A few dressed operators in place of all of T1 and T2: 9 electrons in 7 orbitals of ON···H···H with H1 1.29 Å from N and 1.01 Å from H4

The reacting complex ON···H···H, with H1 1.29 Å from N and 1.01 Å from H4, in a straight line. It lies in the xy plane. Bond lengths in Å: N–O 1.20. We keep 9 electrons in 7 atom-centred combinations of ROHF/6-31G* orbitals of the doublet, and freeze the other 8. They are 1 = sp(N), 2 = p(N), 3 = p(O), 4 = pz(N), 5 = pz(O), 6 = s(H1), 7 = s(H4).

H = Σ h_pq E_pq + ½ Σ (pq|rs)(E_pq E_rs − δ_qr E_ps), where E_pq = a_p†a_q + b_p†b_q, and a and b annihilate up and down electrons. Our bounds are for this finite model, defined by these rounded integrals, with h_pq = h_qp, (pq|rs) = (qp|rs) = (rs|pq) and all others zero. Repulsion integrals under 3 were replaced by their mean field. All energies are in millihartree.
h11 = −4402, h22 = −4270, h33 = −3970, h44 = −4196, h55 = −3972, h66 = −3135, h77 = −2267, h12 = −162, h13 = 28, h16 = −201, h17 = 13, h23 = −157, h26 = −184, h27 = 18, h36 = 13, h37 = −3, h45 = −106, h67 = −213
(11|11) = 807, (11|22) = 705, (11|33) = 330, (11|44) = 690, (11|55) = 333, (11|66) = 396, (11|77) = 226, (22|22) = 785, (22|33) = 389, (22|44) = 685, (22|55) = 384, (22|66) = 414, (22|77) = 228, (33|33) = 814, (33|44) = 382, (33|55) = 733, (33|66) = 253, (33|77) = 174, (44|44) = 745, (44|55) = 394, (44|66) = 368, (44|77) = 216, (55|55) = 816, (55|66) = 249, (55|77) = 171, (66|66) = 833, (66|77) = 432, (77|77) = 715
(12|12) = 117, (14|14) = 118, (16|16) = 5, (23|23) = 5, (24|24) = 40, (26|26) = 12, (35|35) = 41, (45|45) = 6, (46|46) = 3, (67|67) = 11
(11|12) = 15, (11|13) = −3, (11|17) = 13, (11|23) = −14, (11|26) = −17, (11|27) = 6, (11|45) = −20, (11|67) = −12, (22|12) = 41, (22|13) = −5, (22|16) = 4, (22|17) = 9, (22|23) = −3, (22|26) = −20, (22|27) = 6, (22|45) = −10, (22|67) = −14, (33|13) = 3, (33|16) = 3, (33|23) = 3, (33|26) = −7, (33|37) = −3, (33|45) = −10, (33|67) = −3, (44|12) = 23, (44|13) = −3, (44|17) = 9, (44|26) = −21, (44|27) = 6, (44|45) = −9, (44|67) = −10, (55|16) = 3, (55|23) = 3, (55|26) = −7, (55|45) = −11, (55|67) = −3, (66|12) = 77, (66|13) = −8, (66|16) = −22, (66|23) = −3, (66|26) = 36, (66|27) = −4, (66|45) = −3, (66|67) = −16, (77|12) = 28, (77|13) = −3, (77|16) = −17, (77|17) = 4, (77|26) = 6, (77|27) = 13, (77|37) = −3, (77|67) = −12
(12|13) = −10, (12|16) = −6, (12|23) = −4, (12|26) = 16, (12|67) = −5, (14|15) = −11, (14|24) = 10, (23|45) = 4, (24|35) = 4, (26|67) = −3

Can we bound the energy E of the lowest doublet to within 1.5 with a few well-chosen sums of cubic operators? The variational 2-RDM (two-electron reduced density matrix) lower bound, or bootstrap, is a semidefinite program. Its unknowns are the one- and two-body moments (expectation values), and it minimizes ⟨H⟩ under conditions that the true state meets. The moments that it finds, the minimizer, need not be those of any state. They can be taken real, and averaged over spin rotations and the changes of orbitals' signs that leave H unchanged. For an open shell, averaging over rotations makes the program smaller but the bound weaker. We start with the sum rules ⟨N⟩ = 9, ⟨E_pq N⟩ = 9⟨E_pq⟩ and ⟨S²⟩ = ¾, and with ⟨O†O⟩ ≥ 0 for every O that removes two electrons (the P condition), adds two (Q) or moves one (G). The three-index conditions T1 and T2 are large, so we impose them only on a few chosen operators, such as eigenvectors of their matrices at the current minimizer. Each can give a separate inequality, or a row of a small matrix, which covers their combinations too. At each step we try further conditions, shortlist them by their results, and from that list keep the cheapest that meets the target, or else the cheapest that gains at least half as much as the best.

For orbital 1, say, α1 = a1†a1, β1 = b1†b1, α1′ = 1 − α1, n1 = E11, m1 = 2 − n1, q1 = n1 − 1, S1 is its spin, and z1 and s1 project on zero and single occupation. A configuration lists the number of electrons in each orbital. The upper bound comes from a trial state, here the lowest doublet eigenvector, at −20768.19. Its main configurations, with their weights rounded down, are 2121111 26.8%, 2121102 8.4%, 2120211 8.3%, 2210211 5.8%, 2121120 5.0%, 2211111 4.6%. Numbers are computed in floating point unless they are called proved. Proved bounds are rounded outwards. Unproved energies and gains can be off by 1 in their last digit, as we round them so that they add up. Working uses the printed numbers, an expectation value given without working uses the unrounded moments, and a 0 may be a small number rounded.

Step 1. P, Q and G give −20788.56, which leaves a gap of 20.37. We show a few of the moments, rounded, in units of 10⁻³. We mostly pick ones that differ a lot from the trial state's, or that a test below depends on.
moment | meaning | trial state | minimizer
q4 | excess electrons in pz(N) | −207 | −83
S2·S3 | spin correlation of p(N) and p(O) | −11 | −88
S2·S6 | spin correlation of p(N) and s(H1) | −138 | −164
S2·S7 | spin correlation of p(N) and s(H4) | 80 | 64
S4·S5 | spin correlation of pz(N) and pz(O) | −479 | −379
E23 | an electron from p(O) to p(N) | 367 | 443
E62 | an electron from p(N) to s(H1) | 469 | 478
Against the trial state, the minimizer changes the terms of H that move no electrons by −29.2. Among the others, it saves most on moving an electron from p(O) to p(N) (−25.6).

Erdahl's T1 condition is ⟨O†O + OO†⟩ ≥ 0 for any sum O of products of three annihilators. The three-body terms cancel. T2 is like T1, but for products of a creator followed by two annihilators.
We count one eigenvector for each spin multiplet, and mark the quartets with a star. T1's lowest eigenvalues are −21, −18, −14, −13*, −9.0, −8.8, −7.6, −6.7, −6.7, −6.3, −6.0. T2's lowest eigenvalues are −19*, −19, −18, −16, −15*, −14, −14*, −14, −13, −12, −12. The lowest eigenvector of T1 begins 0.76 b5b4a4 + 0.49 b5a5b4 − 0.18 b4b3a2 + 0.15 a4b3b2 + 0.12 b5b2a2. These terms carry 89% of its weight, and on their own give ⟨O†O + OO†⟩ = −5.

To find the numbered tests, we scan thousands of simple three-index inequalities at the minimizer, and pick a few that it breaks, favouring short ones with a large estimated gain.

(1) This tests the amplitude for moving an electron from sp(N) to s(H1) with the T1 operators u = a2a6a7, v = a1a2a7 and w = a2a3a6, writing (u,v) for ⟨u†v + vu†⟩.
(u,u) = ⟨α2α6α7 + α2′α6′α7′⟩ = ⟨¼ + ¼ q2q6 + ¼ q2q7 + ¼ q6q7 + ⅓ S2·S6 + ⅓ S2·S7 + ⅓ S6·S7⟩ = 250 + ¼(−116) + ¼(9) + ¼(−249) + ⅓(−164) + ⅓(64) + ⅓(−329) = 18
(v,v) = ⟨α1α2α7 + α1′α2′α7′⟩ = ⟨¼ + ¼ q2 + ¼ q7 − ¼ m1q2 − ¼ m1q7 + ¼ q2q7 + ⅓ S1·S2 + ⅓ S1·S7 + ⅓ S2·S7⟩ = 250 + ¼(167) + ¼(109) − ¼(51) − ¼(39) + ¼(9) + ⅓(−4) + ⅓(−35) + ⅓(64) ≈ 307
(w,w) = ⟨α2α3α6 + α2′α3′α6′⟩ = ⟨¼ + ¼ q2 + ¼ q6 − ¼ q2m3 + ¼ q2q6 − ¼ m3q6 + ⅓ S2·S3 + ⅓ S2·S6 + ⅓ S3·S6⟩ = 250 + ¼(167) + ¼(−64) − ¼(188) + ¼(−116) − ¼(−11) + ⅓(−88) + ⅓(−164) + ⅓(−6) = 116.5
(u,v) = ⟨a6†a1 − a6†a1α2 − a6†a1α7⟩ = ⟨⅙ E61 − ⅙ E61q2 − ⅙ E61q7 + ⅙ E21E62 + ⅙ E71E67⟩ = ⅙(299) − ⅙(90) − ⅙(106) + ⅙(−253) + ⅙(−406) ≈ −93
(u,w) = ⟨a7†a3 − a7†a3α2 − a7†a3α6⟩ = ⟨⅙ E73 − ⅙ E73q2 − ⅙ E73q6 + ⅙ E23E72 + ⅙ E63E76⟩ = ⅙(−161) − ⅙(−70) − ⅙(50) + ⅙(78) + ⅙(4) ≈ −9.8
(v,w) = ⟨−a1†a7†a6a3⟩ = ⟨−⅙ E13E76 + ⅙ E73E16⟩ = −⅙(28) + ⅙(−57) ≈ −14.2
For O = 6u + 2v + w, (O,O) = 36(18) + 4(307) + 116.5 + 24(−93) + 12(−9.8) + 4(−14.2) ≈ −414, which is impossible. The trial state gives 133. Mixing in 414/547 ≈ 76% of the trial state would repair it, so alone it can close at most that much of the gap.

T2′ extends T2 by letting each of its two squares add its own single annihilators, on any of the same orbitals, to O. Three sets in braces give the orbitals for each of O's three factors. Eigenvectors halfway to the trial state are taken at the mean of its moments and the minimizer's.
A condition's cost is its number of Lagrange multipliers: one for an equation or inequality, and r(r + 1)/2 for each spin block with r rows, which makes 3724 for P, Q and G. Its gain is the rise in the bound when we add it and solve again.
To search for good orbitals for a type of condition, we estimate the gains of many choices, solve with up to three of the most promising, and list the best. Other candidates may just take the orbitals of a numbered test. In all we solve with 13 conditions, and list 11.
condition | cost | gain
lowest T1 eigenvector | 1 | 1.10
(1) alone | 1 | 1.57
9 lowest T1 eigenvectors as separate inequalities | 9 | 3.24
9 lowest T2 eigenvectors as separate inequalities | 9 | 4.09
18 lowest T1 eigenvectors as separate inequalities | 18 | 3.53
9 lowest T2 eigenvectors halfway to the trial state as one matrix | 25 | 5.79
9 lowest T2 eigenvectors as one matrix | 27 | 4.56
9 lowest T1 eigenvectors as one matrix | 37 | 3.70
18 lowest T2 eigenvectors as one matrix | 99 | 5.50
T1 on {4}{1,3,5}{1,2,3,4,5} | 192 | 1.29
T2′ on the commutators [H, a_p] | 231 | 0.01
We keep the 9 lowest T2 eigenvectors as separate inequalities, and the gap falls to 16.28.

Step 2.
moment | meaning | trial state | minimizer
s4 | pz(N) singly occupied | 643 | 680
S2·S3 | spin correlation of p(N) and p(O) | −11 | −70
S2·S4 | spin correlation of p(N) and pz(N) | 27 | 71
E23 | an electron from p(O) to p(N) | 367 | 421
E54m4 | an electron from pz(N) to pz(O), times holes in pz(N) | 573 | 477

T1's lowest eigenvalues are −13, −10, −7.2, −7.2, −6.2, −5.6, −5.4, −4.9, −4.8*, −4.5, −3.2. T2's lowest eigenvalues are −13, −12, −11, −9.8, −9.6, −9.0, −8.5*, −8.1, −8.1, −7.1, −6.8. The lowest eigenvector of T2 begins 0.28 a4†b5a2 + 0.22 a5†b5a2 + 0.21 b4†b5b2 + 0.19 a5†a7b4 − 0.19 a4†b5a3 − 0.19 a5†a6b5. These terms carry 28% of its weight, and on their own give ⟨O†O + OO†⟩ = 34, so the small terms are what makes it negative.

(2) This tests the amplitude for moving an electron from pz(N) to pz(O) with the T1 operators u = a4b4a5, v = a4a5b5 and w = a1b1a5.
(u,u) = ⟨α4β4α5 + α4′β4′α5′⟩ = ⟨½ − ½ s4 + ½ q4q5⟩ = 500 − ½(680) + ½(−288) = 16
(v,v) = ⟨α4α5β5 + α4′α5′β5′⟩ = ⟨½ − ½ s5 + ½ q4q5⟩ = 500 − ½(602) + ½(−288) = 55
(w,w) = ⟨α1β1α5 + α1′β1′α5′⟩ = ⟨½ − ½ m1 + ½ q5 + z1 − ½ m1q5⟩ = 500 − ½(108) + ½(287) + 9 − ½(32) = 582.5
(u,v) = ⟨b5†b4 − b5†b4α4 − b5†b4α5⟩ = ⟨−½ E54n5 + ½ E54m4⟩ = −½(548) + ½(477) = −35.5
(u,w) = ⟨a4†b4†b1a1⟩ = ⟨½ E41²⟩ = ½(−73) = −36.5
(v,w) = ⟨−a4†b5†b1a1⟩ = ⟨−½ E41E51⟩ = −½(78) = −39
For O = 10u + 6v + w, (O,O) = 100(16) + 36(55) + 582.5 + 120(−35.5) + 20(−36.5) + 12(−39) = −1295.5, which is impossible. The trial state gives 146.

We solve with 11 conditions, and list 10.
condition | cost | gain
lowest T1 eigenvector | 1 | 0.31
(2) with any coefficients | 6 | 0.14
9 lowest T1 eigenvectors as separate inequalities | 9 | 1.69
9 lowest T2 eigenvectors as separate inequalities | 9 | 1.68
9 lowest T2 eigenvectors halfway to the trial state as one matrix | 31 | 3.25
9 lowest T1 eigenvectors as one matrix | 37 | 2.31
9 lowest T1 eigenvectors halfway to the trial state as one matrix | 37 | 2.41
9 lowest T2 eigenvectors as one matrix | 37 | 1.92
9 lowest T2 eigenvectors in one matrix with those kept | 115 | 2.60
T1 on {3,7}{6,7}{1,2,6,7} | 238 | 1.39
We keep the 9 lowest T1 eigenvectors as separate inequalities, and the gap falls to 14.59.

Step 3.
moment | meaning | trial state | minimizer
q4 | excess electrons in pz(N) | −207 | −114
S2·S3 | spin correlation of p(N) and p(O) | −11 | −84
S4·S5 | spin correlation of pz(N) and pz(O) | −479 | −407
E23 | an electron from p(O) to p(N) | 367 | 432
E61 | an electron from sp(N) to s(H1) | 289 | 298

T1's lowest eigenvalues are −14, −9.4, −6.6, −5.9, −4.1, −4.0, −3.6, −3.0, −3.0, −2.3, −2.1. T2's lowest eigenvalues are −12, −11, −11, −9.6, −9.0, −8.3, −8.1, −7.7, −7.6, −7.5*, −7.3. The lowest eigenvector of T1 begins 0.78 b5b4a4 + 0.45 b5a5b4 − 0.18 b7b4a2 + 0.13 a7b4b2 + 0.11 a7b5b2. These terms carry 87% of its weight, and on their own give ⟨O†O + OO†⟩ = 6.

We solve with 10 conditions, and list 9.
condition | cost | gain
lowest T2 eigenvector | 1 | 0.29
9 lowest T1 eigenvectors as separate inequalities | 9 | 0.50
9 lowest T2 eigenvectors as separate inequalities | 9 | 1.00
18 lowest T1 eigenvectors as separate inequalities | 18 | 0.58
9 lowest T1 eigenvectors as one matrix | 45 | 1.11
9 lowest T2 eigenvectors as one matrix | 45 | 1.19
9 lowest T2 eigenvectors in one matrix with those kept | 126 | 1.74
9 lowest T1 eigenvectors in one matrix with those kept | 154 | 1.63
T1 on {6,7}{3,6,7}{1,2,6,7} | 281 | 0.81
We keep the 9 lowest T2 eigenvectors as separate inequalities, and the gap falls to 13.59.

Step 4.
moment | meaning | trial state | minimizer
q4 | excess electrons in pz(N) | −207 | −112
S2·S3 | spin correlation of p(N) and p(O) | −11 | −76
S4·S5 | spin correlation of pz(N) and pz(O) | −479 | −404
E23 | an electron from p(O) to p(N) | 367 | 430
E61 | an electron from sp(N) to s(H1) | 289 | 298
Against the trial state, the minimizer changes the terms of H that move no electrons by −19.0. Among the others, it saves most on moving an electron from p(O) to p(N) (−21.3).

T1's lowest eigenvalues are −9.4, −5.9, −4.7, −4.6, −4.0, −3.1, −2.4, −2.0, −1.9, −1.1*, −1.1. T2's lowest eigenvalues are −7.9, −6.7, −6.6, −6.4*, −6.2, −6.2, −5.8, −5.5, −5.4*, −5.1, −5.0. The lowest eigenvector of T1 begins 0.77 b5b4a4 + 0.50 b5a5b4 − 0.20 b7b4a2 + 0.13 a7b4b2 + 0.10 b6a4b2. These terms carry 91% of its weight, and on their own give ⟨O†O + OO†⟩ = 5.

We solve with 11 conditions, and list 9.
condition | cost | gain
9 lowest T1 eigenvectors as separate inequalities | 9 | 0.45
9 lowest T2 eigenvectors as separate inequalities | 9 | 0.74
15 lowest T1 eigenvectors as separate inequalities | 15 | 0.45
18 lowest T2 eigenvectors as separate inequalities | 18 | 0.98
9 lowest T2 eigenvectors as one matrix | 31 | 0.85
9 lowest T1 eigenvectors as one matrix | 45 | 0.80
9 lowest T1 eigenvectors in one matrix with those kept | 154 | 1.17
T1 on {3,6}{6,7}{1,2,6,7} | 238 | 0.27
9 lowest T2 eigenvectors in one matrix with those kept | 268 | 1.63
We keep the 18 lowest T2 eigenvectors as separate inequalities, and the gap falls to 12.61.

Step 5.
moment | meaning | trial state | minimizer
q4 | excess electrons in pz(N) | −207 | −108
S2·S3 | spin correlation of p(N) and p(O) | −11 | −76
S4·S5 | spin correlation of pz(N) and pz(O) | −479 | −401
E23 | an electron from p(O) to p(N) | 367 | 432
E61 | an electron from sp(N) to s(H1) | 289 | 299

T1's lowest eigenvalues are −12, −8.4, −4.1, −3.6, −3.4, −2.9, −2.2, −2.1, −1.9, −1.5, −1.0. T2's lowest eigenvalues are −7.5, −6.9, −6.5, −6.4, −5.7, −5.1, −4.8, −4.6, −4.4*, −4.3, −4.3*. The lowest eigenvector of T1 begins 0.74 b5b4a4 + 0.43 b5a5b4 − 0.28 b5b2a2 + 0.16 b4b3a2 − 0.15 b5a3b2. These terms carry 86% of its weight, and on their own give ⟨O†O + OO†⟩ = 9.

We solve with 10 conditions, and list 9.
condition | cost | gain
lowest T1 eigenvector | 1 | 0.07
9 lowest T1 eigenvectors as separate inequalities | 9 | 0.29
9 lowest T2 eigenvectors as separate inequalities | 9 | 0.46
9 lowest T2 eigenvectors as one matrix | 37 | 0.59
9 lowest T1 eigenvectors as one matrix | 45 | 0.51
18 lowest T2 eigenvectors as one matrix | 106 | 1.41
9 lowest T1 eigenvectors in one matrix with those kept | 154 | 0.71
T1 on {1,6}{1,2,7}{2,6,7} | 181 | 0.12
9 lowest T2 eigenvectors in one matrix with those kept | 739 | 1.90
We keep the 18 lowest T2 eigenvectors as one matrix, and the gap falls to 11.20.

Step 6. The unit is now 10⁻⁴.
moment | meaning | trial state | minimizer
q4 | excess electrons in pz(N) | −2073 | −1336
S2·S3 | spin correlation of p(N) and p(O) | −108 | −611
S3·S7 | spin correlation of p(O) and s(H4) | 177 | −56
E23 | an electron from p(O) to p(N) | 3669 | 4144
E61 | an electron from sp(N) to s(H1) | 2894 | 2939

T1's lowest eigenvalues are −79, −78, −51, −35, −33, −27, −22, −19, −15, −12, −6.1. T2's lowest eigenvalues are −70, −56, −55, −54, −53, −42, −40, −38*, −37, −35*, −33.

We solve with 10 conditions, and list 9.
condition | cost | gain
lowest T1 eigenvector | 1 | 0.06
9 lowest T1 eigenvectors as separate inequalities | 9 | 0.28
9 lowest T2 eigenvectors as separate inequalities | 9 | 0.35
9 lowest T2 eigenvectors halfway to the trial state as one matrix | 31 | 1.03
9 lowest T2 eigenvectors as one matrix | 37 | 0.48
9 lowest T1 eigenvectors as one matrix | 45 | 0.50
T1 on {5}{4,7}{1,2,3,4} | 148 | 0.03
9 lowest T1 eigenvectors in one matrix with those kept | 154 | 0.65
9 lowest T2 eigenvectors in one matrix with those kept | 1366 | 1.71
We keep the 9 lowest T2 eigenvectors halfway to the trial state as one matrix, and the gap falls to 10.17.

We stop here, at our limit of six steps.

These six additions cost 182, and fall short of the target. Leaving out each addition in turn would lose 0.19, 2.28, 0.00, 0.52, 2.33 and 1.03. For comparison, P, Q and G would leave 11.63 with all of T1 at a cost of 6958, or 1.26 with all of T2′ at a cost of 74781.

For the member of the multiplet with Sz = S, which S₊ annihilates, instead of the average over rotations, P, Q and G alone would cost 10675 and leave an energy gap of 11.42.

For the conditions that we kept, the Lagrange multipliers write H as a constant plus terms with nonnegative expectation values (a sum-of-squares certificate, too long to print). Rounding them and the trial state, checking in exact arithmetic and rounding the result outwards proves −20778.36 ≤ E ≤ −20768.18.
Evaluating the certificate in the trial state shows where the remaining gap is, rounded so as to add up: 0.19 in P, 2.10 in Q, 3.41 in G, 0.40 in step 1's addition, 0.64 in step 2's addition, 1.06 in step 4's addition, 1.85 in step 5's addition and 0.52 in step 6's addition. The other condition has under 0.01.